Raising a lower bound a few operators at a time: three C–H σ bonds of the molecule CCN(O)Cl, in a state of higher spin

The molecule C₂H₆ClNO (SMILES CCN(O)Cl, with its heavy atoms numbered from the left). Bond lengths in Å: C1–H6, C1–H7, C1–H8 1.09. We keep 6 electrons in 6 localized RHF/6-31G orbitals, and freeze the other 44. Filled in the mean field: 1 = σ(C1–H6), 2 = σ(C1–H8), 3 = σ(C1–H7). Empty: 4 = σ*(C1–H6), 5 = σ*(C1–H7), 6 = σ*(C1–H8).

Let a_p and b_p remove an up and a down electron from orbital p, and E_pq = a_p†a_q + b_p†b_q. Then H = Σ h_pq E_pq + ½ Σ (pq|rs) (E_pq E_rs − δ_qr E_ps) is defined by these rounded integrals, with h_pq = h_qp and (pq|rs) = (qp|rs) = (rs|pq). Any others are set to zero. That can drop small repulsion integrals, apart from their mean field, which we add to h. With that and the rounding, this H is only a model of the active space. Energies are in millihartree.
h11 = −2949, h22 = −2950, h33 = −2947, h44 = −2102, h55 = −2091, h66 = −2088, h12 = −143, h13 = −142, h14 = −350, h15 = −54, h16 = −54, h23 = −144, h24 = −54, h25 = −54, h26 = −347, h34 = −54, h35 = −349, h36 = −54, h45 = 36, h46 = 38, h56 = 35
(11|11) = 679, (11|22) = 410, (11|33) = 409, (11|44) = 632, (11|55) = 415, (11|66) = 415, (22|22) = 682, (22|33) = 410, (22|44) = 418, (22|55) = 416, (22|66) = 634, (33|33) = 681, (33|44) = 417, (33|55) = 632, (33|66) = 416, (44|44) = 637, (44|55) = 424, (44|66) = 423, (55|55) = 635, (55|66) = 422, (66|66) = 636
(12|12) = 19, (13|13) = 19, (14|14) = 158, (15|15) = 21, (16|16) = 20, (23|23) = 19, (24|24) = 21, (25|25) = 21, (26|26) = 158, (34|34) = 21, (35|35) = 158, (36|36) = 20, (45|45) = 21, (46|46) = 21, (56|56) = 20
(11|12) = 20, (11|13) = 20, (11|24) = 27, (11|26) = 95, (11|34) = 27, (11|35) = 96, (11|56) = −23, (22|12) = 21, (22|14) = 96, (22|16) = 27, (22|23) = 20, (22|35) = 96, (22|36) = 27, (22|45) = −23, (33|13) = 21, (33|14) = 96, (33|15) = 27, (33|23) = 20, (33|25) = 27, (33|26) = 95, (33|46) = −23, (44|24) = 20, (44|26) = 101, (44|34) = 20, (44|35) = 102, (44|56) = −18, (55|14) = 101, (55|15) = 20, (55|25) = 20, (55|26) = 100, (55|35) = −15, (55|46) = −17, (66|14) = 101, (66|16) = 20, (66|26) = −17, (66|35) = 101, (66|36) = 20, (66|45) = −17
(12|16) = 17, (12|24) = 17, (12|46) = 16, (13|15) = 17, (13|34) = 17, (13|45) = 16, (14|26) = 41, (14|35) = 41, (15|34) = 16, (15|45) = 18, (16|24) = 15, (16|46) = 18, (23|25) = 17, (23|36) = 17, (23|56) = 15, (24|46) = 18, (25|36) = 15, (25|56) = 18, (26|35) = 41, (34|45) = 18, (36|56) = 18

Here we take a higher spin than the mean field has, and keep the same orbitals and geometry.

E₀ is the lowest energy of this finite-basis H for N↑ = 4 up and N↓ = 2 down electrons. Write u_p = a_p†a_p and d_p = b_p†b_p for the occupations. ⟨H⟩ is linear in the moments, the expectation values of normal-ordered products, which make up the reduced density matrices (RDMs). As H is real, we can take the state to be real, so that a product and its adjoint have the same moment. Minimizing ⟨H⟩ over all values of the moments that meet a chosen set of necessary conditions is a semidefinite program, and gives a lower bound (the variational 2-RDM method, or bootstrap).

The N-representability conditions that we impose are:
- Sum rules: ⟨(N↑ − 4)X⟩ = ⟨(N↓ − 2)X⟩ = 0, where X is 1, a_p†a_q or b_p†b_q.
- Box bounds: a product of occupations has a moment between 0 and 1, and any other moment is within ±0.5.
- ⟨A†A⟩ ≥ 0 for each single operator A that is a product of one or two creators or annihilators.
- The square O†O has ⟨O†O⟩ ≥ 0 for every real combination O of the operators in a chosen basis, so that their moment matrix ⟨A†B⟩ is positive semidefinite. It has a block for each way of changing N↑ and N↓: a†a (with b†b and 1), a†b, b†a, aa, ba, bb, a†a†, a†b†, b†b†, a, b, a† and b†. Complete blocks give the P (pair), Q (hole pair) and G (particle–hole) conditions.

This H is small enough to diagonalize, so we do that first. To make a trial state, we take the main kets of the exact lowest state, and optimize and round their amplitudes. This trial state, which we don't normalize, gives an upper bound. In its kets, pq creates the singlet pair a_p†b_q† + a_q†b_p†, pp creates a_p†b_p†, and a lone p creates a_p†.
ψ = 50|22 33 1 4⟩ + 49|11 22 3 5⟩ + 41|11 33 2 6⟩ − 12|11 33 2 4⟩ − 12|11 33 2 5⟩ − 11|11 22 3 4⟩ − 11|22 33 1 5⟩ − 9|11 22 3 6⟩ − 9|22 33 1 6⟩ − 5|11 66 3 5⟩ − 5|22 44 3 5⟩ − 5|22 55 1 4⟩ − 5|33 66 1 4⟩ − 4|11 55 2 6⟩ − 4|33 44 2 6⟩ − |11 22 4 5⟩ − |11 33 4 6⟩ + |11 55 2 3⟩ + |11 55 2 4⟩ + |11 66 3 4⟩ + |12 46 3 5⟩ − |14 35 2 6⟩ + |22 44 3 6⟩ + |22 55 1 3⟩ + |22 55 1 6⟩ + |23 56 1 4⟩ − |33 44 1 2⟩ + |33 44 2 5⟩ + |33 66 1 5⟩
Its energy is U ≈ −10286.621. The orbitals hold 1.62, 1.71, 1.63, 0.39, 0.38 and 0.27 electrons. By the gap we mean U minus the lower bound, and by a gain or loss a rise or fall of the lower bound. We also solve with complete blocks beforehand, and use that bound and E₀ to judge our progress and decide when to stop.

We start with the operators that come nearest to annihilating ψ, those whose ⟨A†A⟩ in ψ is under 0.5 times its average over all states with this number and spin:
Block a†a: a1†a2, a1†a3, a1†a4, a1†a5, a1†a6, a2†a1, a2†a3, a2†a4, a2†a5, a2†a6, a3†a1, a3†a2, a3†a4, a3†a5, a3†a6, u6, b1†b4, b1†b5, b1†b6, b2†b4, b2†b5, b2†b6, b3†b4, b3†b5, b3†b6, d4, b4†b5, b4†b6, b5†b4, d5, b5†b6, b6†b4, b6†b5, d6
Block a†b: all but a4†b1, a4†b2, a4†b3, a5†b1, a5†b2, a5†b3, a6†b1, a6†b2 and a6†b3
Block b†a: b1†a5, b1†a6, b2†a4, b2†a5, b3†a4, b3†a6
Block aa: a5a4, a6a4, a6a5
Block ba: all but b1a1, b2a1, b3a1, b1a2, b2a2, b3a2, b1a3, b2a3, b3a3, b2a4, b3a4, b1a5, b2a5, b1a6 and b3a6
Block bb: all but b2b1, b3b1 and b3b2
Block a†a†: all but a4†a5†, a4†a6† and a5†a6†
Block a†b†: all but a4†b2†, a4†b3†, a4†b4†, a4†b5†, a4†b6†, a5†b1†, a5†b2†, a5†b4†, a5†b5†, a5†b6†, a6†b1†, a6†b3†, a6†b4†, a6†b5† and a6†b6†
Block b†b†: b1†b2†, b1†b3†, b2†b3†
Block a: a6
Block b: b4, b5, b6
Block a†: a1†, a2†, a3†
Block b†: b2†
The bound is then −12170.

At each step we look for single operators or small groups that would rule out the current minimizer, and shortlist them, mainly by cheap estimates that use ψ. We try each candidate by solving again, and keep the one that raises the bound most per operator. Those that we show or work through are picked afterwards: the winner, and a sample that favours large gains and violations. Choices are made before rounding, and ties or very near ties are broken arbitrarily. Gains, losses and computed bounds follow from the rounded gaps, so a very small gain or loss shows as zero. Moments, matrix entries, weights and other diagnostics are each rounded from unrounded values, so they can disagree in the last digits, or show as zero when small. Numbers are computed in floating point unless they are called proved. Proved bounds are rounded outwards, and the windows between them come from the printed numbers. By the minimizer we mean the optimal moments, taken near their analytic centre if they aren't unique.

In tables, O combines the new operators, and perhaps some already in the basis, so that its square has a negative average at the minimizer.

Step 1. The gap is 1883. We try 30 candidates, and show 10.
The off-diagonal moments that lower the minimizer's energy most, relative to ψ, are ⟨a3†a5⟩ = 0.5 (0.00 in ψ; coefficient −698 in ⟨H⟩, counting every term with this moment), ⟨a1†a4⟩ = 0.5 (0.00 in ψ; coefficient −700 in ⟨H⟩), ⟨a2†a6⟩ = 0.5 (0.00 in ψ; coefficient −694 in ⟨H⟩) and ⟨a1†b1†b4a4⟩ = −0.5 (−0.06 in ψ; coefficient 316 in ⟨H⟩).
add | O | ⟨O†O⟩ | in ψ | gain
a4†a1 | a2†a6 + a3†a5 + 0.7 a4†a1 | −0.91 | 0.31 | 252
a6†a2 | a1†a4 + a3†a5 + 0.7 a6†a2 | −0.91 | 0.38 | 268
b2†b1, d2, b4†b1 | b2†b1 − b2†b6 − 0.6 d2 − 0.6 b4†b1 | −2.9 | 0.62 | 409
d3 | d3 − 0.7 a3†a5 + 0.7 b1†b5 | −1.4 | 0.64 | 126
b5†b3 | a1†a4 + b5†b3 | −1.0 | 0.63 | 279
b6†b2 | a1†a4 + a2†a6 + 0.7 b6†b2 | −0.91 | 0.26 | 277
a4†b1 | a2†b6 + a3†b5 − a4†b1 − a4†b4 | −2.0 | 0.45 | 269
a5†b3 | a5†b3 − 0.7 a1†b1 − 0.7 a1†b4 | −1.4 | 0.55 | 269
a6†b2 | a1†b4 + a3†b5 − a6†b2 − a6†b6 | −2.0 | 0.59 | 267
b3a3 | b3a3 + b5a3 | −1.0 | 0.64 | 207
We keep b5†b3, which moves an electron from σ(C1–H7) to σ*(C1–H7).

The dual solution is a certificate: it writes ⟨H⟩ as the bound plus nonnegative terms, such as weighted squares. A term's slack is its value in ψ, so the slacks add up to the gap and show where the bound, or ψ, falls short. In a tight certificate, an operator's square can therefore have a large weight only if the operator nearly annihilates ψ. A certificate's split into squares isn't unique, so squares that we quote in different places can come from different splits.

Step 2. The gap is 1604. We try 31 candidates, and show 9.
Slack in each block or other part of the certificate, leaving out any that rounds to zero: box bounds 1532, single operators 13, a†a 20, a†b 5, b†a 3, ba 9, bb 2, a†a† 3, a†b† 17.
Terms with most slack, taking at most one from each block: 316(0.5 + ⟨a1†b1†b4a4⟩) has 140; 316(0.5 + ⟨a2†b2†b6a6⟩) has 136; 172(0.5 − ⟨b1†b2⟩) has 66.
The minimizer has ⟨u4⟩ = 0.88 (0.39 in ψ) and ⟨b1†b4⟩ = −0.50 (0.00 in ψ; coefficient −700 in ⟨H⟩). For A = a4†b4†, B = a1†b1† and C = a4†b1†,
⟨A†A⟩ = 1 − ⟨u4⟩ − ⟨d4⟩ + ⟨u4d4⟩ = 0.12
⟨A†B⟩ = ⟨a1†b1†b4a4⟩ = −0.5, ⟨B†B⟩ = 1 − ⟨u1⟩ − ⟨d1⟩ + ⟨u1d1⟩ = 0.00
⟨A†C⟩ = −⟨b1†b4⟩ + ⟨u4b1†b4⟩ = 0.50, ⟨B†C⟩ = −⟨a1†a4⟩ + ⟨d1a1†a4⟩ = 0.00, ⟨C†C⟩ = 1 − ⟨u4⟩ − ⟨d1⟩ + ⟨u4d1⟩ = 0.00
So O = A + 0.8B − 0.8C has ⟨O†O⟩ = −1.5, against 0.54 in ψ.
Adding a4†b4† would constrain ⟨a1†b1†b4a4⟩, ⟨a2†b2†b4a4⟩ and ⟨a3†b3†b4a4⟩, whose box-bound terms have slack 140 + 21 + 21 = 182. It gains 200.
Other candidates:
add | O | ⟨O†O⟩ | in ψ | gain
a4†a1 | a4†a1 + 0.8 b1†b4 + 0.8 b2†b6 | −1.5 | 0.52 | 204
d1 | d1 + 0.8 b1†b4 + 0.8 b2†b4 | −1.5 | 0.63 | 135
b4†b1 | b4†b1 + 0.8 b2†b6 + 0.8 d4 | −1.5 | 0.63 | 247
b6†b1 | b6†b1 − 0.8 b2†b4 + 0.8 b6†b4 | −1.5 | 0.63 | 79
b6†b2 | b1†b4 + d6 + 0.8 b6†b2 | −1.0 | 0.48 | 247
a4†b1 | a4†b1 + 0.8 a4†b4 − 0.8 a6†b6 | −1.5 | 0.59 | 254
b1a1 | b1a1 + 0.8 b4a1 + 0.8 b4a4 | −1.5 | 0.54 | 197
a6†b6† | a2†b2† − a6†b2† + 0.8 a6†b6† | −1.0 | 0.40 | 195
We keep a4†b1, which moves an electron from σ(C1–H6) to σ*(C1–H6) and flips its spin. To see why a1†b4 and a4†b1 go together, note that a1†b4|22 44 3 5⟩ = −a4†b1|11 22 3 5⟩. These kets have amplitudes −5 and 49 in ψ, so they cancel in a1†b4 − 0.1 a4†b1. Its square averages to 0.00020 in ψ, against 0.0059 for a1†b4 alone. The new certificate has a4†b1 in the square of a1†b4 − 0.21 a4†b1 − 0.14 a4†b4 + 0.11 a5†b5 + …, with weight 769, and its cross terms with a4†b1 supply all of the coefficient 316 of ⟨a1†b1†b4a4⟩ in ⟨H⟩.

Step 3. The gap is 1350. We try 31 candidates, and show 7.
Off the diagonal, the energy is lowered most by ⟨a3†a5⟩ = 0.50 (0.00 in ψ; coefficient −698 in ⟨H⟩), ⟨a2†a6⟩ = 0.50 (0.00 in ψ; coefficient −694 in ⟨H⟩) and ⟨a2†b2†b6a6⟩ = −0.5 (−0.07 in ψ; coefficient 316 in ⟨H⟩).
The minimizer has ⟨a1†b3†b1a5⟩ = −0.5 (0.00 in ψ; coefficient 34 in ⟨H⟩), ⟨d1d3⟩ = 0.96 (0.27 in ψ), ⟨u5⟩ = 0.07 (0.37 in ψ), ⟨d3⟩ = 0.97 and ⟨u1u5⟩ = 0.06. For O = a1†a5 + b1†b3,
⟨O†O⟩ = [⟨u5⟩ − ⟨u1u5⟩] + [⟨d3⟩ − ⟨d1d3⟩] + 2⟨a1†b3†b1a5⟩ = 0.01 + 0.01 − 1.00 = −0.98, against 0.37 in ψ.
Adding b1†b3 would constrain ⟨d1b3†b6⟩, ⟨d1b3†b4⟩, ⟨d3b1†b5⟩ and ⟨a1†b3†b1a5⟩, whose box-bound terms have slack 27 + 21 + 19 + 17 = 84. It gains 82.
Other candidates:
add | O | ⟨O†O⟩ | in ψ | gain
d2 | b1†b6 + d2 | −1.0 | 0.73 | 138
b6†b2 | a2†a6 + b6†b2 | −1.0 | 0.59 | 276
a6†b2 | a6†b2 − 0.7 a5†b5 + 0.7 a6†b6 | −1.4 | 0.70 | 280
b2a2 | b2a2 + b6a6 | −1.0 | 0.59 | 228
b2b1 | b2b1 − b6b2 | −1.0 | 0.35 | 124
a6†b6† | a3†b3† + a6†b6† | −1.0 | 0.74 | 228
We keep a6†b2, which moves an electron from σ(C1–H8) to σ*(C1–H8) and flips its spin.

Step 4. The gap is 1070. We try 31 candidates, and show 10.
Slack by part: box bounds 986, a†a 22, a†b 30, b†a 3, ba 10, bb 1, a†a† 1, a†b† 17.
The minimizer has ⟨a3†b1†b4a5⟩ = −0.5 (−0.01 in ψ; coefficient 82 in ⟨H⟩), ⟨a3†b2†b6a5⟩ = −0.5 (−0.01 in ψ; coefficient 82 in ⟨H⟩), ⟨u3⟩ = 0.95, ⟨d4⟩ = 0.02, ⟨d6⟩ = 0.02, ⟨u3u5⟩ = 0.21, ⟨d1d4⟩ = 0.00, ⟨d2d6⟩ = 0.00 and ⟨b1†b6†b4b2⟩ = 0.01. For O = b1†b4 + b2†b6 + 0.9 a5†a3,
⟨O†O⟩ = [⟨d4⟩ − ⟨d1d4⟩] + [⟨d6⟩ − ⟨d2d6⟩] + 0.81[⟨u3⟩ − ⟨u3u5⟩] − 2⟨b1†b6†b4b2⟩ + 1.8⟨a3†b1†b4a5⟩ + 1.8⟨a3†b2†b6a5⟩ = 0.02 + 0.02 + 0.60 − 0.02 − 0.90 − 0.90 = −1.18, against 0.50 in ψ.
Adding a5†a3 would constrain ⟨a3†b1†b4a5⟩, ⟨a3†b2†b6a5⟩, ⟨a2†a3†a6a5⟩ and ⟨a1†a3†a5a4⟩, whose box-bound terms have slack 41 + 40 + 26 + 25 = 132. It gains 128.
Other candidates:
add | O | ⟨O†O⟩ | in ψ | gain
a4†a1 | a2†a6 + b2†b6 + 0.9 a4†a1 | −1.3 | 0.50 | 87
b1†b3 | b1†b3 + 0.9 a1†a5 + 0.9 b1†b6 | −1.4 | 0.38 | 67
d3 | b1†b5 + b2†b5 + 0.8 d3 | −1.1 | 0.41 | 110
b4†b1 | a2†a6 + b2†b6 + 0.9 b4†b1 | −1.3 | 0.51 | 106
b6†b2 | a1†a4 + b1†b4 + b6†b2 | −1.4 | 0.72 | 107
a4†b2 | a4†b2 − 0.8 a1†b6 − 0.8 a4†b6 | −1.4 | 0.35 | 99
a5†b3 | a5†b3 − 0.9 a1†b1 − 0.9 a1†b4 + 0.9 a3†b3 | −1.9 | 0.53 | 105
b2b1 | b2b1 − 0.8 b5b1 − 0.8 b6b2 | −1.4 | 0.34 | 122
b1†, b3† | b3† + 0.9 b1† + 0.9 b2† | −1.7 | 0.26 | 198
We keep a5†a3, which moves an electron from σ(C1–H7) to σ*(C1–H7). The new certificate has a5†a3 in the square of b3†b5 + 0.6 a3†a5 + 0.55 b1†b4 + 0.32 a5†a3 + …, with weight 234, and its cross terms with a5†a3 supply all of the coefficient 82 of ⟨a3†b1†b4a5⟩ in ⟨H⟩.

Step 5. The gap is 942. We try 30 candidates, and show 11.
Terms with most slack: 204(0.5 − ⟨b1†b2⟩) has 79; 148(0.5 − ⟨b2†b3⟩) has 57; 114(0.5 − ⟨b1†b3⟩) has 42.
(a) The minimizer has ⟨u4b2†b6⟩ = −0.50 (0.00 in ψ; coefficient 202 in ⟨H⟩), ⟨a1†b2†b6a4⟩ = −0.5 (−0.01 in ψ; coefficient 82 in ⟨H⟩), ⟨d2⟩ = 0.58, ⟨d6⟩ = 0.03, ⟨u1d6⟩ = 0.03, ⟨u4d2⟩ = 0.30, ⟨u4d6⟩ = 0.03, ⟨b2†b6⟩ = 0.00 and ⟨d6a1†a4⟩ = 0. For O = a4†b2 − 0.9 a1†b6 − 0.9 a4†b6,
⟨O†O⟩ = [⟨d2⟩ − ⟨u4d2⟩] + 0.81[⟨d6⟩ − ⟨u1d6⟩] + 0.81[⟨d6⟩ − ⟨u4d6⟩] + 1.8⟨a1†b2†b6a4⟩ − 1.8[⟨b2†b6⟩ − ⟨u4b2†b6⟩] − 1.62⟨d6a1†a4⟩ = 0.28 + 0.00 + 0.00 − 0.90 − 0.90 + 0.00 = −1.52, against 0.35 in ψ.
Adding a4†b2 would constrain ⟨b1†b2⟩, ⟨a1†b2†b6a4⟩, ⟨a2†b2†b4a4⟩, ⟨u4b2†b4⟩ and ⟨u4b2†b5⟩, whose box-bound terms have slack 79 + 40 + 21 + 20 + 9 = 169. It gains 98.
(b) The minimizer has ⟨a2†b3†b2a5⟩ = −0.5 (0.00 in ψ; coefficient 34 in ⟨H⟩), ⟨d3a3†a5⟩ = 0.5 (0.00 in ψ; coefficient 0 in ⟨H⟩), ⟨d3⟩ = 0.66, ⟨u2d2⟩ = 0.55, ⟨u3d3⟩ = 0.64, ⟨u5d3⟩ = 0.00 and ⟨a2†b3†b2a3⟩ = −0.01. For O = a2†b2 − a3†b3 − 0.9 a5†b3,
⟨O†O⟩ = [⟨d2⟩ − ⟨u2d2⟩] + [⟨d3⟩ − ⟨u3d3⟩] + 0.81[⟨d3⟩ − ⟨u5d3⟩] + 2⟨a2†b3†b2a3⟩ + 1.8⟨a2†b3†b2a5⟩ − 1.8⟨d3a3†a5⟩ = 0.03 + 0.02 + 0.53 − 0.02 − 0.90 − 0.90 = −1.24, against 0.49 in ψ.
Adding a5†b3 would constrain ⟨a4†b3†b4a5⟩, ⟨a5†b6†b3a6⟩, ⟨a1†b3†b1a5⟩, ⟨a2†b3†b2a5⟩ and 5 more, whose box-bound terms have slack 18 + 18 + 17 + 17 + 52 = 122. It gains 99.
(c) The minimizer has ⟨u1⟩ = 0.97, ⟨u1u4⟩ = 0.29 and ⟨d2d6⟩ = 0.00. For O = b2†b6 + 0.5 a4†a1,
⟨O†O⟩ = [⟨d6⟩ − ⟨d2d6⟩] + 0.25[⟨u1⟩ − ⟨u1u4⟩] + ⟨a1†b2†b6a4⟩ = 0.03 + 0.17 − 0.50 = −0.30, against 0.15 in ψ.
Adding a4†a1 would constrain ⟨a1†b2†b6a4⟩ and ⟨a1†a2†a6a4⟩, whose box-bound terms have slack 40 + 26 = 66. It gains 68.
Gains from other candidates: u5 → 46; a6†a5, b1†b3 and b2†b3 → 161; d1 → 100; d3 → 111; b4†a2, b5†a4 and b6†a1 → 105; b3a3 → 54; b2b1 → 122; b1† and b3† → 195.
We keep b2b1, which takes a pair from σ(C1–H6) and σ(C1–H8).

Step 6. The gap is 820. We try 32 candidates, and show 9.
Off the diagonal, the energy is lowered most by ⟨a3†a5⟩ = 0.50 (0.00 in ψ; coefficient −698 in ⟨H⟩), ⟨b2†b3⟩ = 0.5 (0.11 in ψ; coefficient −288 in ⟨H⟩) and ⟨b1†b2⟩ = 0.5 (0.11 in ψ; coefficient −286 in ⟨H⟩).
The minimizer has ⟨b1†b2⟩ = 0.5 (0.11 in ψ; coefficient −286 in ⟨H⟩), ⟨b1†b3⟩ = 0.5 (0.14 in ψ; coefficient −284 in ⟨H⟩), ⟨b2†b3⟩ = 0.5 (0.11 in ψ; coefficient −288 in ⟨H⟩), ⟨d1⟩ = 0.86, ⟨d2⟩ = 0.63 and ⟨d3⟩ = 0.42. For O = b1† + 0.8 b2† + 0.7 b3†,
⟨O†O⟩ = [1 − ⟨d1⟩] + 0.64[1 − ⟨d2⟩] + 0.49[1 − ⟨d3⟩] − 1.6⟨b1†b2⟩ − 1.4⟨b1†b3⟩ − 1.12⟨b2†b3⟩ = 0.14 + 0.24 + 0.28 − 0.80 − 0.70 − 0.56 = −1.40, against 0.24 in ψ.
Adding b1† and b3† would constrain ⟨b1†b2⟩, ⟨b1†b3⟩ and ⟨b2†b3⟩, whose box-bound terms have slack 79 + 70 + 53 = 202. They gain 194, and separately they gain 10 and 0.
Other candidates:
add | O | ⟨O†O⟩ | in ψ | gain
u4 | u4 + 0.8 a2†a6 − 0.8 a3†a5 | −1.5 | 0.39 | 51
a6†a2 | b1†b4 + 0.6 a6†a2 | −0.35 | 0.26 | 70
b1†b3 | b1†b3 + 0.8 a1†a5 − 0.7 b1†b4 | −1.4 | 0.38 | 65
b6†b2 | a1†a4 + 0.6 b6†b2 | −0.35 | 0.26 | 42
a4†b2 | a1†b6 + a2†b4 − a4†b2 | −1.5 | 0.35 | 96
a5†b3 | a5†b3 − 0.9 a4†b4 − 0.9 a6†b6 | −1.4 | 0.60 | 103
b3a3 | b3a3 − 0.9 b3a5 + 0.9 b6a6 | −1.4 | 0.67 | 55
a4†b4† | a3†b3† + 0.5 a4†b4† | −0.29 | 0.16 | 49
We keep a5†b3, which moves an electron from σ(C1–H7) to σ*(C1–H7) and flips its spin.

Step 7. The gap is 717. We try 31 candidates, and show 10.
The minimizer has ⟨u4b2†b5⟩ = 0.50 (0.00 in ψ; coefficient 0 in ⟨H⟩), ⟨u4b2†b6⟩ = −0.50 (0.00 in ψ; coefficient 202 in ⟨H⟩), ⟨u4⟩ = 0.30, ⟨d5⟩ = 0.02, ⟨d6⟩ = 0.04, ⟨d2d5⟩ = 0.01, ⟨d2d6⟩ = 0.01, ⟨b5†b6⟩ = 0.00 and ⟨d2b5†b6⟩ = −0.01. For O = u4 − 0.9 b2†b5 + 0.8 b2†b6,
⟨O†O⟩ = ⟨u4⟩ + 0.81[⟨d5⟩ − ⟨d2d5⟩] + 0.64[⟨d6⟩ − ⟨d2d6⟩] − 1.8⟨u4b2†b5⟩ + 1.6⟨u4b2†b6⟩ − 1.44[⟨b5†b6⟩ − ⟨d2b5†b6⟩] = 0.30 + 0.01 + 0.02 − 0.90 − 0.80 − 0.01 = −1.38, against 0.39 in ψ.
Adding u4 would constrain ⟨u4b2†b4⟩ and ⟨u4a2†a6⟩, whose box-bound terms have slack 4 + 1 = 5. It gains 39.
Other candidates:
add | O | ⟨O†O⟩ | in ψ | gain
a4†a2 | a1†a6 − 0.5 a4†a2 | −0.31 | 0.16 | 39
a6†a2 | b1†b4 + 0.6 a6†a2 | −0.36 | 0.26 | 72
b1†b3 | b1†b4 − 0.8 b1†b3 | −0.60 | 0.24 | 48
a4†b2 | a4†b2 − 0.9 a1†b6 − 0.9 a4†b6 | −1.5 | 0.35 | 97
a5†b2 | a5†b2 − 0.8 a2†b5 + 0.8 a5†b4 | −1.4 | 0.39 | 59
a6†b1 | a1†b6 − 0.7 a6†b1 | −0.54 | 0.19 | 60
b4†a2, b6†a1 | b1†a6 − 0.4 b4†a2 − 0.4 b6†a1 | −0.48 | 0.33 | 86
b3b2 | b6b2 + 0.8 b3b2 | −0.64 | 0.23 | 63
b1†, b3† | b1† + 0.9 b2† + 0.9 b3† | −1.7 | 0.27 | 194
We keep a4†b2, which moves an electron from σ(C1–H8) to σ*(C1–H6) and flips its spin.

Step 8. The gap is 620. We try 31 candidates, and show 11.
Slack by part: box bounds 506, a†a 25, a†b 50, b†a 3, ba 14, bb 7, a†a† 1, a†b† 14.
Terms with most slack: 186(0.5 − ⟨b1†b3⟩) has 67; 164(0.5 − ⟨b2†b3⟩) has 64; 129(0.5 − ⟨b1†b2⟩) has 50.
(a) The minimizer has ⟨a1†b1†b6a6⟩ = −0.5 (0.00 in ψ; coefficient 40 in ⟨H⟩), ⟨a2†b1†b4a6⟩ = −0.5 (−0.01 in ψ; coefficient 82 in ⟨H⟩), ⟨d1⟩ = 0.75, ⟨d4⟩ = 0.04, ⟨d6⟩ = 0.04, ⟨u1d6⟩ = 0.04, ⟨u2d4⟩ = 0.04, ⟨u6d1⟩ = 0.35 and ⟨a1†b4†b6a2⟩ = 0.00. For O = a6†b1 − 0.9 a1†b6 − 0.9 a2†b4,
⟨O†O⟩ = [⟨d1⟩ − ⟨u6d1⟩] + 0.81[⟨d6⟩ − ⟨u1d6⟩] + 0.81[⟨d4⟩ − ⟨u2d4⟩] + 1.8⟨a1†b1†b6a6⟩ + 1.8⟨a2†b1†b4a6⟩ − 1.62⟨a1†b4†b6a2⟩ = 0.40 + 0.00 + 0.00 − 0.90 − 0.90 + 0.00 = −1.40, against 0.37 in ψ.
Adding a6†b1 would constrain ⟨b1†b2⟩, ⟨a2†b1†b4a6⟩, ⟨a1†b1†b6a6⟩ and ⟨d1a4†a6⟩, whose box-bound terms have slack 50 + 40 + 20 + 2 = 112. It gains 72.
(b) The minimizer has ⟨b1†b2⟩ = 0.5 (0.11 in ψ; coefficient −286 in ⟨H⟩), ⟨b1†b3⟩ = 0.5 (0.14 in ψ; coefficient −284 in ⟨H⟩), ⟨b2†b3⟩ = 0.5 (0.11 in ψ; coefficient −288 in ⟨H⟩), ⟨d2⟩ = 0.63 and ⟨d3⟩ = 0.53. For O = b1† + 0.9 b2† + 0.9 b3†,
⟨O†O⟩ = [1 − ⟨d1⟩] + 0.81[1 − ⟨d2⟩] + 0.81[1 − ⟨d3⟩] − 1.8⟨b1†b2⟩ − 1.8⟨b1†b3⟩ − 1.62⟨b2†b3⟩ = 0.25 + 0.30 + 0.38 − 0.90 − 0.90 − 0.81 = −1.68, against 0.27 in ψ.
Adding b1† and b3† would constrain ⟨b1†b3⟩, ⟨b2†b3⟩ and ⟨b1†b2⟩, whose box-bound terms have slack 67 + 64 + 50 = 181. They gain 193, and separately they gain 9 and 2.
(c) The minimizer has ⟨a1†a2†a6a4⟩ = −0.5 (0.00 in ψ; coefficient 52 in ⟨H⟩), ⟨u1⟩ = 0.96, ⟨u2⟩ = 0.96, ⟨u4⟩ = 0.25, ⟨u6⟩ = 0.37, ⟨u1u2⟩ = 0.93 and ⟨u4u6⟩ = 0.05. For O = a1†a2† + 0.7 a4†a6†,
⟨O†O⟩ = [1 − ⟨u1⟩ − ⟨u2⟩ + ⟨u1u2⟩] + 0.49[1 − ⟨u4⟩ − ⟨u6⟩ + ⟨u4u6⟩] + 1.4⟨a1†a2†a6a4⟩ = 0.01 + 0.21 − 0.70 = −0.48, against 0.18 in ψ.
Adding a4†a6† would constrain ⟨a1†a2†a6a4⟩ and ⟨u4a2†a6⟩, whose box-bound terms have slack 26 + 1 = 27. It gains 25.
Gains from other candidates: a6†a2 → 72; d2 → 48; b1a1 → 49; b3a3 → 43; b3b1 → 60; b3b2 → 63; a5†b5† → 46; a6†b6† → 49.
We keep b1† and b3†.

Step 9. The gap is 427. We try 29 candidates.
Terms with most slack: 82(0.5 + ⟨a2†b1†b4a6⟩) has 40; the square of b2† + 0.99 b3† + 0.97 b1† with weight 105 has 30; 52(0.5 + ⟨a1†a2†a6a4⟩) has 26.
Off the diagonal, the energy is lowered most by ⟨u4a2†a6⟩ = −0.5 (0.00 in ψ; coefficient 166 in ⟨H⟩), ⟨b2†b3⟩ = 0.35 (0.11 in ψ; coefficient −288 in ⟨H⟩) and ⟨a1†b1†b4a4⟩ = −0.19 (−0.06 in ψ; coefficient 316 in ⟨H⟩).
As a check, we then solve for each operator not yet in block a†a, with these gains: the constant → 3; u1 → 3; u2 → 3; u3 → 3; a4†a1 → 35; a4†a2 → 19; a4†a3 → 25; u4 → 6; a4†a5 → 1; a4†a6 → 1; a5†a1 → 21; a5†a2 → 22; a5†a4 → 1; u5 → 3; a5†a6 → 1; a6†a1 → 39; a6†a2 → 72; a6†a3 → 23; a6†a4 → 7; a6†a5 → 5; d1 → 54; b1†b2 → 2; b1†b3 → 50; b2†b1 → 2; d2 → 48; b2†b3 → 47; b3†b1 → 3; b3†b2 → 2; d3 → 8; b4†b1 → 45; b4†b2 → 1; b4†b3 → 22; b5†b1 → 19; b5†b2 → 21; b6†b1 → 18; b6†b2 → 8; b6†b3 → 21.
The best of these is also the best of our candidates. We keep a6†a2, which moves an electron from σ(C1–H8) to σ*(C1–H8).

Step 10. The gap is 355. We try 30 candidates, and show 10.
add | O | ⟨O†O⟩ | in ψ | gain
d1 | b3†b4 − b3†b6 + 0.8 d1 | −1.0 | 0.41 | 52
d2 | b3†b6 + 0.6 d2 | −0.37 | 0.26 | 46
a5†b2 | a2†b5 − 0.9 a5†b2 | −0.80 | 0.30 | 28
b1a1 | b5a5 + b6a6 + 0.8 b1a1 | −1.1 | 0.41 | 52
b3a3 | b6a6 + 0.6 b3a3 | −0.43 | 0.24 | 44
b3b1 | b4b1 + 0.7 b3b1 | −0.52 | 0.13 | 49
b3b2 | b6b2 + 0.9 b3b2 | −0.80 | 0.30 | 50
a5†b5† | a2†b2† + 0.6 a5†b5† | −0.43 | 0.23 | 47
a6†b6† | a3†b3† + 0.6 a6†b6† | −0.40 | 0.27 | 45
b1†b4† | b1†b3† + 0.9 b1†b4† | −0.76 | 0.31 | 21
We keep d1, which counts the down electrons in σ(C1–H6).

Step 11. The gap is 303. We try 29 candidates, and show 8.
Slack by part: box bounds 149, a†a 34, a†b 54, b†a 3, ba 13, bb 5, a†a† 1, a†b† 14, b† 30.
(a) The minimizer has ⟨a1†b1†b6a6⟩ = −0.5 (0.00 in ψ; coefficient 40 in ⟨H⟩), ⟨u1⟩ = 0.94, ⟨d6⟩ = 0.03, ⟨u1u6⟩ = 0.25 and ⟨d1d6⟩ = 0.02. For O = b1†b6 + 0.5 a6†a1,
⟨O†O⟩ = [⟨d6⟩ − ⟨d1d6⟩] + 0.25[⟨u1⟩ − ⟨u1u6⟩] + ⟨a1†b1†b6a6⟩ = 0.01 + 0.17 − 0.50 = −0.32, against 0.19 in ψ.
Adding a6†a1 would constrain ⟨a1†b1†b6a6⟩, whose box-bound term has slack 20. It gains 20.
(b) The minimizer has ⟨a2†b2†b5a5⟩ = −0.5 (0.00 in ψ; coefficient 42 in ⟨H⟩), ⟨d2⟩ = 0.70, ⟨d5⟩ = 0.02, ⟨u2d5⟩ = 0.02 and ⟨u5d2⟩ = 0.51. For O = a2†b5 − 0.8 a5†b2,
⟨O†O⟩ = [⟨d5⟩ − ⟨u2d5⟩] + 0.64[⟨d2⟩ − ⟨u5d2⟩] + 1.6⟨a2†b2†b5a5⟩ = 0.00 + 0.12 − 0.80 = −0.68, against 0.24 in ψ.
Adding a5†b2 would constrain ⟨a2†b2†b5a5⟩ and ⟨d2a4†a5⟩, whose box-bound terms have slack 21 + 13 = 34. It gains 28.
(c) The minimizer has ⟨a1†b1†b5a5⟩ = −0.5 (0.00 in ψ; coefficient 42 in ⟨H⟩), ⟨u1d1⟩ = 0.71 and ⟨u5d5⟩ = 0.00. For O = b5a5 + 0.5 b1a1,
⟨O†O⟩ = ⟨u5d5⟩ + 0.25⟨u1d1⟩ + ⟨a1†b1†b5a5⟩ = 0.00 + 0.18 − 0.50 = −0.32, against 0.16 in ψ.
Adding b1a1 would constrain ⟨a1†b1†b5a5⟩ and ⟨a1†b1†b6a6⟩, whose box-bound terms have slack 21 + 20 = 41. It gains 54.
Gains from other candidates: a5†a1 → 23; a6†a4 → 8; b2†b3 → 4; b2†a6 → 7; b3a3 → 44.
We keep b1a1, which takes a pair from σ(C1–H6). Note that b4a4|22 44 3 5⟩ = b1a1|11 22 3 5⟩. These kets have amplitudes −5 and 49 in ψ, so they cancel in b4a4 + 0.1 b1a1. Its square averages to 0.00056 in ψ, against 0.0059 for b4a4 alone. The new certificate has b1a1 in the square of b4a4 + 0.23 b1a1 + 0.2 b5a5 + 0.19 b6a6 + …, with weight 458, and its cross terms with b1a1 supply all of the coefficient 40 of ⟨a1†b1†b6a6⟩ in ⟨H⟩.

Step 12. The gap is 249.2. We try 30 candidates, and show 8.
Terms with most slack: the square of b2† + 0.99 b3† + 0.97 b1† with weight 105 has 30; 42(0.5 + ⟨a2†b2†b5a5⟩) has 21.
Off the diagonal, the energy is lowered most by ⟨u4a2†a6⟩ = −0.5 (0.00 in ψ; coefficient 166 in ⟨H⟩), ⟨b2†b3⟩ = 0.28 (0.11 in ψ; coefficient −288 in ⟨H⟩), ⟨b1†b3⟩ = 0.29 (0.14 in ψ; coefficient −284 in ⟨H⟩) and ⟨d2a4†a5⟩ = 0.5 (−0.15 in ψ; coefficient −46 in ⟨H⟩).
add | O | ⟨O†O⟩ | in ψ | gain
a6†a4 | a2†a4 − 0.8 a6†a4 | −0.64 | 0.25 | 5.9
b5†b2 | a2†a5 + 0.5 b5†b2 | −0.30 | 0.18 | 18.8
a5†b2 | a2†b5 − 0.8 a5†b2 | −0.67 | 0.24 | 24.6
b5†a2 | b2†a5 − 0.4 b5†a2 | −0.22 | 0.18 | 12.7
a4a2 | a6a4 − 0.8 a4a2 | −0.60 | 0.25 | 0.8
b2a2 | b5a5 + 0.5 b2a2 | −0.31 | 0.19 | 26.0
b3a3 | b6a6 + 0.7 b3a3 | −0.49 | 0.32 | 43.5
a5†b5† | a2†b2† + 0.7 a5†b5† | −0.49 | 0.31 | 26.0
We keep b3a3, which takes a pair from σ(C1–H7). Note that b5a5|22 55 1 4⟩ = b3a3|22 33 1 4⟩. These kets have amplitudes −5 and 50 in ψ, so they cancel in b5a5 + 0.1 b3a3. Its square averages to 0.00069 in ψ, against 0.0061 for b5a5 alone. The new certificate has b3a3 in the square of b5a5 + 0.49 b4a4 + 0.47 b6a6 + 0.21 b3a3 + …, with weight 206, and its cross terms with b3a3 supply all of the coefficient 42 of ⟨a3†b3†b4a4⟩ in ⟨H⟩.

Step 13. The gap is 205.7. We try 30 candidates, and show 7.
Slack by part: box bounds 69, a†a 28, a†b 40, b†a 3, ba 19, bb 4, a†b† 13, b† 30.
add | O | ⟨O†O⟩ | in ψ | gain
a5†a2 | b2†b5 + 0.7 a5†a2 | −0.50 | 0.31 | 23.3
a6†a4 | a2†a4 − 0.8 a6†a4 | −0.65 | 0.25 | 6.0
b5†b2 | a2†a5 + 0.5 b5†b2 | −0.30 | 0.18 | 18.4
b5†a2 | b2†a5 − 0.4 b5†a2 | −0.21 | 0.18 | 12.1
b2a2 | b5a5 + 0.5 b2a2 | −0.30 | 0.19 | 25.9
b1a6 | b1a4 − 0.7 b1a6 | −0.29 | 0.23 | 3.7
a4 | a4 − a6 | −0.44 | 0.88 | 3.5
We keep b2a2, which takes a pair from σ(C1–H8). Note that b6a6|33 66 1 4⟩ = b2a2|22 33 1 4⟩. These kets have amplitudes −5 and 50 in ψ, so they cancel in b6a6 + 0.1 b2a2. Its square averages to 0.00029 in ψ, against 0.0070 for b6a6 alone. The new certificate has b2a2 in the square of b6a6 + 0.4 b5a5 + 0.18 b2a2 + 0.16 b4a4 + …, with weight 301, and its cross terms with b2a2 supply all of the coefficient 42 of ⟨a2†b2†b5a5⟩ in ⟨H⟩.

Step 14. The gap is 179.8. We try 39 candidates, and show 9.
Terms with most slack: the square of b2† + 0.99 b3† + 0.97 b1† with weight 105 has 30; the square of a5†b5 + 0.84 a5†b3 − 0.7 a6†b6 − 0.47 a6†b2 + … with weight 50 has 16.
(a) The minimizer has ⟨a5†a6⟩ = 0.48 (−0.11 in ψ; coefficient 70 in ⟨H⟩). For A = a5†b2†, B = a6†b2† and C = a6†b3†,
⟨A†A⟩ = 1 − ⟨u5⟩ − ⟨d2⟩ + ⟨u5d2⟩ = 0.24
⟨A†B⟩ = −⟨a5†a6⟩ + ⟨d2a5†a6⟩ = −0.26, ⟨B†B⟩ = 1 − ⟨u6⟩ − ⟨d2⟩ + ⟨u6d2⟩ = 0.01
⟨A†C⟩ = ⟨a5†b2†b3a6⟩ = −0.5, ⟨B†C⟩ = −⟨b2†b3⟩ + ⟨u6b2†b3⟩ = −0.16, ⟨C†C⟩ = 1 − ⟨u6⟩ − ⟨d3⟩ + ⟨u6d3⟩ = 0.56
So O = A + B + 0.7C has ⟨O†O⟩ = −0.92, against 0.12 in ψ.
Adding a5†b2† and a6†b3† gains 24.8, and separately they gain 0.0 and 0.0.
(b) The minimizer has ⟨u4a2†a6⟩ = −0.5 (0.00 in ψ; coefficient 166 in ⟨H⟩), ⟨u4⟩ = 0.22 (0.39 in ψ), ⟨u2u4⟩ = 0.21 and ⟨u4u6⟩ = 0.04. For O = a2†a4 − 0.8 a6†a4,
⟨O†O⟩ = [⟨u4⟩ − ⟨u2u4⟩] + 0.64[⟨u4⟩ − ⟨u4u6⟩] + 1.6⟨u4a2†a6⟩ = 0.01 + 0.12 − 0.80 = −0.67, against 0.25 in ψ.
Adding a6†a4 gains 5.9.
Gains from other candidates: a4†a1 → 11.9; b1†b3 → 5.8; d2 → 9.2; b2†a6 and b3†a5 → 22.7; b2a5 and b3a6 → 22.5; a5†b2† → 0.0; a5†b5† → 3.8.
We keep a5†b2† and a6†b3†. Note that a5†b2†|11 33 2 6⟩ = −a6†b3†|11 22 3 5⟩. These kets have amplitudes 41 and 49 in ψ, so they cancel in a5†b2† + 0.84 a6†b3†. Its square averages to 0.035 in ψ, against 0.25 for a5†b2† alone. The new certificate has a6†b3† in the square of a6†b2† + 0.99 a2†b6† + 0.88 a5†b2† + 0.65 a6†b3† + …, with weight 33, and its cross terms with a6†b3† supply −43 of the coefficient −288 of ⟨b2†b3⟩ in ⟨H⟩.

Step 15. The gap is 155.0. We try 36 candidates, and show 10.
(a) The minimizer has ⟨a1†b3†b5a4⟩ = −0.10 (−0.01 in ψ; coefficient 82 in ⟨H⟩) and ⟨a1†b1†b4a4⟩ = −0.14 (−0.06 in ψ; coefficient 316 in ⟨H⟩). For A = b3†b5, B = b1†b4, C = a4†a1 and D = a5†a3,
⟨A†A⟩ = ⟨d5⟩ − ⟨d3d5⟩ = 0.021
⟨A†B⟩ = −⟨b1†b5†b4b3⟩ = 0.003, ⟨B†B⟩ = ⟨d4⟩ − ⟨d1d4⟩ = 0.035
⟨A†C⟩ = ⟨a1†b3†b5a4⟩ = −0.104, ⟨B†C⟩ = ⟨a1†b1†b4a4⟩ = −0.142, ⟨C†C⟩ = ⟨u1⟩ − ⟨u1u4⟩ = 0.66
⟨A†D⟩ = ⟨a3†b3†b5a5⟩ = −0.07, ⟨B†D⟩ = ⟨a3†b1†b4a5⟩ = −0.05, ⟨C†D⟩ = −⟨a1†a5†a4a3⟩ = 0.02, ⟨D†D⟩ = ⟨u3⟩ − ⟨u3u5⟩ = 0.46
So O = A + 0.9B + 0.3C + 0.2D has ⟨O†O⟩ = −0.050, against 0.034 in ψ.
Adding a4†a1 gains 11.7.
(b) The minimizer has ⟨a4†a5⟩ = 0.48 (−0.13 in ψ; coefficient 72 in ⟨H⟩), ⟨u4⟩ = 0.34, ⟨u5⟩ = 0.54, ⟨u4d1⟩ = 0.00, ⟨u5d1⟩ = 0.52, ⟨u5d3⟩ = 0.00, ⟨d1a4†a5⟩ = 0.22, ⟨u5b1†b3⟩ = 0.18 and ⟨a4†b3†b1a5⟩ = −0.5. For O = b1†a5 − 0.9 b1†a4 + 0.7 b3†a5,
⟨O†O⟩ = [⟨u5⟩ − ⟨u5d1⟩] + 0.81[⟨u4⟩ − ⟨u4d1⟩] + 0.49[⟨u5⟩ − ⟨u5d3⟩] − 1.8[⟨a4†a5⟩ − ⟨d1a4†a5⟩] − 1.4⟨u5b1†b3⟩ + 1.26⟨a4†b3†b1a5⟩ = 0.02 + 0.28 + 0.26 − 0.47 − 0.25 − 0.63 = −0.79, against 0.084 in ψ.
Adding b1†a4 and b3†a5 gains 21.3, and separately they gain 0.1 and 0.2.
Gains from other candidates: u5 → 9.0; a6†a4 → 5.6; d2 → 7.4; b2†b3 → 2.9; b4†b1 → 9.9; b3a4 and b1a5 → 23.7; b1a5 → 0.2; a4†b2† and a6†b1† → 23.1.
We keep b3a4 and b1a5.

Steps 16 to 26, showing only what we keep:
step | gap | add | O | ⟨O†O⟩ | in ψ | gain
16 | 131.3 | a4†b2†, a6†b1† | a6†b2† + 0.9 a4†b2† + 0.9 a6†b1† | −1.6 | 0.09 | 28.2
17 | 103.1 | a4†b3†, a5†b1† | a4†b3† + 0.9 a4†b1† + 0.9 a4†b2† + 0.8 a5†b1† | −0.52 | 0.086 | 31.6
18 | 71.5 | a4†a1 | b1†b4 + 0.6 b3†b5 + 0.3 a4†a1 + 0.2 a6†a2 | −0.035 | 0.054 | 10.7
19 | 60.8 | u5 | a2†a6 − 0.5 u5 | −0.29 | 0.10 | 9.6
20 | 51.2 | a6†b6† | a2†b2† − 0.3 a6†b2† + 0.2 a6†b6† | −0.020 | 0.011 | 5.0
21 | 46.2 | a4†b4† | a1†b1† − 0.3 a4†b1† + 0.2 a4†b4† | −0.011 | 0.010 | 3.3
22 | 42.9 | a5†b5† | a3†b3† − 0.3 a5†b3† + 0.2 a5†b5† | −0.011 | 0.0092 | 3.6
23 | 39.3 | d2, d3 | b1†b6 − 0.4 u5 + 0.4 d2 − 0.3 d3 | −0.081 | 0.047 | 6.0
24 | 33.3 | b6†b2 | a3†a5 + 0.8 a2†a6 + 0.2 b6†b2 + 0.1 b5†b3 | −0.014 | 0.011 | 2.4
25 | 30.9 | b4†b1 | a2†a6 + 0.7 a1†a4 + 0.2 b4†b1 + 0.1 b6†b2 | −0.012 | 0.011 | 3.5
26 | 27.44 | b2a4, b2a5, b1a6, b3a6 | b2a6 − 0.6 b3a6 − 0.5 b1a6 − 0.3 b2a4 − 0.3 b2a5 | −0.048 | 0.0053 | 6.08

With 35 operators added, the bound is −10307.98 and the gap is 21.36. We stop here to keep the program small.

Gains from completing one block: a†a → 10.77; a†b → 2.61; b†a → 0.01; aa → 0.00; ba → 4.49; bb → 0.88; a†a† → 0.29; a†b† → 4.78; b†b† → 0.08.
Completing every block, which gives all of P, Q and G, would leave a gap of 9.03. Adding the T1 and T2 conditions as well, ⟨O†O + OO†⟩ ≥ 0 for every cubic O, would leave 4.23.

To see which of the first 18 choices still matter, we take each out of the final basis in turn:
operators | gain when added | loss if removed now
b5†b3 | 279 | 1.88
a4†b1 | 254 | 28.8
a6†b2 | 280 | 28.4
a5†a3 | 128 | 2.71
b2b1 | 122 | 0.02
a5†b3 | 103 | 28.6
a4†b2 | 97 | 0.42
b1†, b3† | 193 | 0.00
a6†a2 | 72 | 2.47
d1 | 52 | 3.27
b1a1 | 54 | 2.09
b3a3 | 43.5 | 2.46
b2a2 | 25.9 | 2.37
a5†b2†, a6†b3† | 24.8 | 25.9
b3a4, b1a5 | 23.7 | 4.27
a4†b2†, a6†b1† | 28.2 | 25.9
a4†b3†, a5†b1† | 31.6 | 26.0
a4†a1 | 10.7 | 2.21

The sum-of-squares certificate for the conditions that we chose, rounded to rational numbers and verified in exact arithmetic, proves E₀ ≥ −10307.99. These are some of its main squares:
weight | operator | slack
306 | a2†b2† + 0.22 a1†b1† + 0.2 a3†b3† − 0.13 a6†b2† + … | 0.4
294 | b5a5 − 0.23 b5a3 − 0.21 b3a5 + 0.12 b6a6 + … | 0.4
279 | b6a6 − 0.26 b6a2 − 0.26 b2a6 − 0.12 b5a1 + … | 0.4
248 | a2†a6 + 0.58 b2†b6 + 0.31 a3†a5 + 0.24 a1†a4 + … | 1.6
212 | b3†b5 + 0.57 a3†a5 + 0.46 b1†b4 + 0.37 b2†b6 + … | 1.4
164 | b1†b4 + 0.52 a1†a4 − 0.21 d4 + 0.19 u5 + … | 0.8

With the trial state, we have proved −10307.99 ≤ E₀ ≤ −10286.62, a window of 21.37. Our earlier diagonalization gave E₀ ≈ −10290.79, so the lower bound is off by 17.20 and the upper by 4.17.